Bounds from closed walks for the attractive Hubbard model on a chain with 8-rings and five sites per cell at n = 1

Spin-½ electrons move on an infinite one-dimensional lattice with sites A, B, C, D and E in each cell. Each cell's bonds, with the far end's cell offset in brackets, are of four types:
  α: A–E, B–D, with t = 1
  β: B–C, C–E, with t = 1
  γ: B–E(1), with t = 1
  δ: A–D(1), with t = 0.5
Coordination numbers are 2 for A, C and D, and 3 for B and E.

  H = −Σ_bonds t T_ij + Σ_sites U d_i,

with T_ij = Σ_σ (c†_iσ c_jσ + h.c.), n_i = n_i↑ + n_i↓ and d_i = n_i↑ n_i↓. Here U = −6. There is n = 1 electron per site, and e is the ground-state energy per site. What do closed walks prove about e and ⟨d⟩?

Bounds are rounded outwards (lower ones down, upper ones up). Gaps come from the printed bounds, as does the percentage after “at least”, which is rounded down.

The Langer–Mattis bound. The lattice is bipartite, so averaging over particle–hole conjugation makes every ⟨n_iσ⟩ = ½. Then b_iσ = (2n_i,−σ − 1)c_iσ has {b, b†} = 1 and ⟨{c, b†}⟩ = 0, so c and b obey Pauli's principle as two orbitals would. Since d = (c†b + b†c)/4 + n_σ/2, H is quadratic in them apart from U/4 per site, and a level ε of the hopping matrix gives the block [[ε, −0.75], [−0.75, 0]] for each spin. Filling the negative levels gives
  e ≥ −1.5 − avg √(ε² + 2.25),
where avg is the mean over that matrix's spectrum. The Fermi sea in a staggered potential ±Δ, averaged over its sign, has ⟨d_i⟩ = ¼ + m_i², m_i being its staggered shift of ⟨n_i↑⟩. With |U|m² ≥ 2Δm − Δ²/|U|,
  e ≤ −1.5 + Δ²/6 − avg √(ε² + Δ²).

At wave number k the levels solve ε⁵ − 5.25ε³ + (2 cos k)ε² + (3.75 − cos 2k)ε + 0.5 cos k = 0. Let w count the walks of j steps to each site, weighted by the product of their t. Then Σw², averaged over the start, is M_2j = avg ε^2j.
  From A (and likewise D), by j:
    1: 1 on E; 0.5 on D(1). Σw² = 1.25.
    2: 1.25 on A; 1 on B(−1), C; 0.5 on B(1). Σw² = 3.8125.
    3: 3.25 on E; 1.125 on D(1); 1 on C(−1), D(−1), B; 0.5 on C(1), E(2). Σw² = 15.328125.
    4: 5.25 on B(−1); 4.25 on C; 3.8125 on A; 2.125 on B(1); 1.5 on E(1); 1 on E(−1), D; 0.5 on A(−2), A(2), C(2). Σw² = 17837/256.
    5: 13.3125 on E; 6.75 on B; 6.25 on C(−1); 5.5 on D(−1); 4.03125 on D(1); 3.625 on C(1); 3.125 on E(2); 1.5 on A(−1), A(1); 1 on B(−2); 0.5 on E(−2), B(2); 0.25 on D(3). Σw² ≈ 337.32.
  From B (and likewise E), by j:
    1: 1 on C, D, E(1). Σw² = 3.
    2: 3 on B; 1 on E, A(1), C(1); 0.5 on A(−1). Σw² = 12.25.
    3: 5 on E(1); 4 on C; 3.25 on D; 1 on B(−1), A, B(1); 0.5 on E(−1), D(2). Σw² = 55.0625.
    4: 12.25 on B; 6 on E, C(1); 5.25 on A(1); 2.125 on A(−1); 1.5 on C(−1), D(1); 1 on D(−1), E(2); 0.5 on B(−2), B(2). Σw² ≈ 261.14.
    5: 23.5 on E(1); 18.25 on C; 13.3125 on D; 8.5 on B(−1), B(1); 6.75 on A; 4.125 on E(−1); 3.125 on D(2); 1.5 on C(2); 1 on A(2); 0.5 on A(−2), C(−2), D(−2), E(3). Σw² ≈ 1283.6.
  From C, by j:
    1: 1 on B, E. Σw² = 2.
    2: 2 on C; 1 on B(−1), A, D, E(1). Σw² = 8.
    3: 4 on B, E; 1 on C(−1), D(−1), A(1), C(1); 0.5 on A(−1), D(1). Σw² = 36.5.
    4: 8 on C; 6 on B(−1), E(1); 4.25 on A, D; 1.5 on E(−1), B(1); 0.5 on A(−2), D(2). Σw² = 177.125.
    5: 18.25 on B, E; 7.5 on C(−1), C(1); 6.25 on D(−1), A(1); 3.625 on A(−1), D(1); 1.5 on B(−2), E(2); 0.5 on E(−2), B(2). Σw² = 888.03125.
    6: 36.5 on C; 32 on B(−1), E(1); 20.0625 on A, D; 12.625 on E(−1), B(1); 3.625 on A(−2), D(2); 2 on C(−2), C(2); 1.5 on D(−2), A(2); 0.5 on B(−3), E(3). Σw² ≈ 4543.3.
Carried on to j = 6, this gives M_2 = (2 × 1.25 + 2 × 3 + 2)/5 = 2.1, M_4 = (2 × 3.8125 + 2 × 12.25 + 8)/5 = 8.025, M_6 = 35.45625, M_8 ≈ 167.75, M_10 ≈ 825.98 and M_12 ≈ 4176.7. Numbers marked ≈ are rounded from exact fractions, which the later steps use.

In x = ε², the square root has negative even derivatives and positive odd ones. So Gauss's quadrature overestimates its mean, and Radau's, with an extra node at x = 0, underestimates it.
  One Gauss node, at M_2: e ≥ −1.5 − √(2.1 + 2.25) ≥ −3.5857.
  One Radau node, at M_4/M_2 = 107/28 with weight M_2²/M_4 = 294/535, and Δ = 2.7: −1.5 + 1.215 − (241/535) × 2.7 − (294/535)√(107/28 + 7.29) gives e ≤ −3.3330.
More nodes are zeros of the orthogonal polynomials P_(j+1) = εP_j − a_j P_(j−1), with a_j = 2.1, 241/140, 2235/1687, 171199/107727, ≈1.3232, ≈1.7494. An equation with ≈ has rounded coefficients, and the nodes solve the exact one. Each sum is of weight × square root, and its bound is certified from unrounded values.
  Gauss, to M_6: 964x² − 4961x + 2682 = 0 at 0.61383 and 4.53243; 0.62074 × 1.69229 + 0.37926 × 2.60431 ≈ 2.03818, so e ≥ −3.5382.
  Radau, to M_8, Δ = 2.7: 1788x² − 12043x + 15833 = 0 at 1.79088 and 4.94458; 0.30894 × 2.70000 + 0.41761 × 3.01345 + 0.27345 × 3.49780 ≈ 3.04906, so e ≤ −3.3340.
  Gauss, to M_10: x³ − 8.0587x² + 15.665x − 3.6815 ≈ 0 at 0.27171, 2.62455 and 5.16244; 0.45376 × 1.58799 + 0.33226 × 2.20784 + 0.21398 × 2.72258 ≈ 2.03672, so e ≥ −3.5368.
  Radau, to M_12, Δ = 2.7: x³ − 9.8081x² + 27.448x − 19.172 ≈ 0 at 1.05079, 3.41589 and 5.34137; 0.24962 × 2.70000 + 0.32775 × 2.88804 + 0.26063 × 3.27199 + 0.16200 × 3.55406 ≈ 3.04907, so e ≤ −3.3340.
Walks of 16, 24 or 32 steps give −3.5367 ≤ e ≤ −3.3340, in <0.1 s. By Radau's rule the lower formula is at most −3.5366.

Anderson's bound instead spreads one cell of H − μN over equivalent terms of an operator h on the sites A0 B1 C1 D1 E1 E2, numbered from 1, and takes its lowest level over all particle numbers. Sites are named by position, so B1 is site B of cell 1. The best weights, at μ = −3, round to
  h = −2 T_24 − 1.63 T_23 − 0.37 T_35 − T_26 − 0.5 T_14 − 0.2 d_1 − 11.8 d_4 − 11.57 d_2 + 0.23 d_5 − 0.66 d_6 − 6 d_3 + 0.1 n_1 + 5.9 n_4 + 5.79 n_2 − 0.12 n_5 + 0.33 n_6 + 3 n_3.
With 0, 1, 2, … electrons the lowest levels are about 0.00, −0.18, −2.04, −2.20, −2.23, −2.323, −2.325, −2.326, −2.24, −2.20, −2.05, −0.17, 0.00. The proved minimum gives e ≥ [−2.3256 − 3 × 5]/5 ≥ −3.4652. A separate certificate, not shown, has less rounded coefficients, and its own minimum over all particle numbers gives −3.4650.
Below, U varies, and the best bounds' gap is relative to U/2 minus the upper bound.
U | Langer–Mattis | cluster | upper bound | gap
−1.5 | −1.7010 | −1.7646 | −1.6112 | 10%
−3 | −2.2676 | −2.2662 | −2.0914 | 30%
−6 | −3.5367 | −3.4650 | −3.3340 | 39%
−12 | −6.3198 | −6.2401 | −6.1728 | 39%
−24 | −12.1707 | −12.1200 | −12.0872 | 38%
The cluster is better at U = −3, −6, −12 and −24. At large |U| the two formulas tend to U/2 − 4.2/|U| and U/2 − 2.1/|U|.

At U = −6, a matrix-product state of bond dimension 100 improves the upper bound to −3.4135, so at least 39% of the gap between the two 32-step bounds lies on the upper side. Thus −3.4650 ≤ e ≤ −3.4135. The lower bound comes from the separate certificate for the cluster. Since e is concave in U with slope ⟨d⟩, the chord to U = −3 gives ⟨d⟩ ≥ (−2.2662 + 3.4135)/3 ≥ 0.382, and that to U = −12 gives ⟨d⟩ ≤ (−3.4135 + 6.2401)/6 ≤ 0.472. Uncertified, the lower formula's slope is 0.443, and the best trial state has 0.443.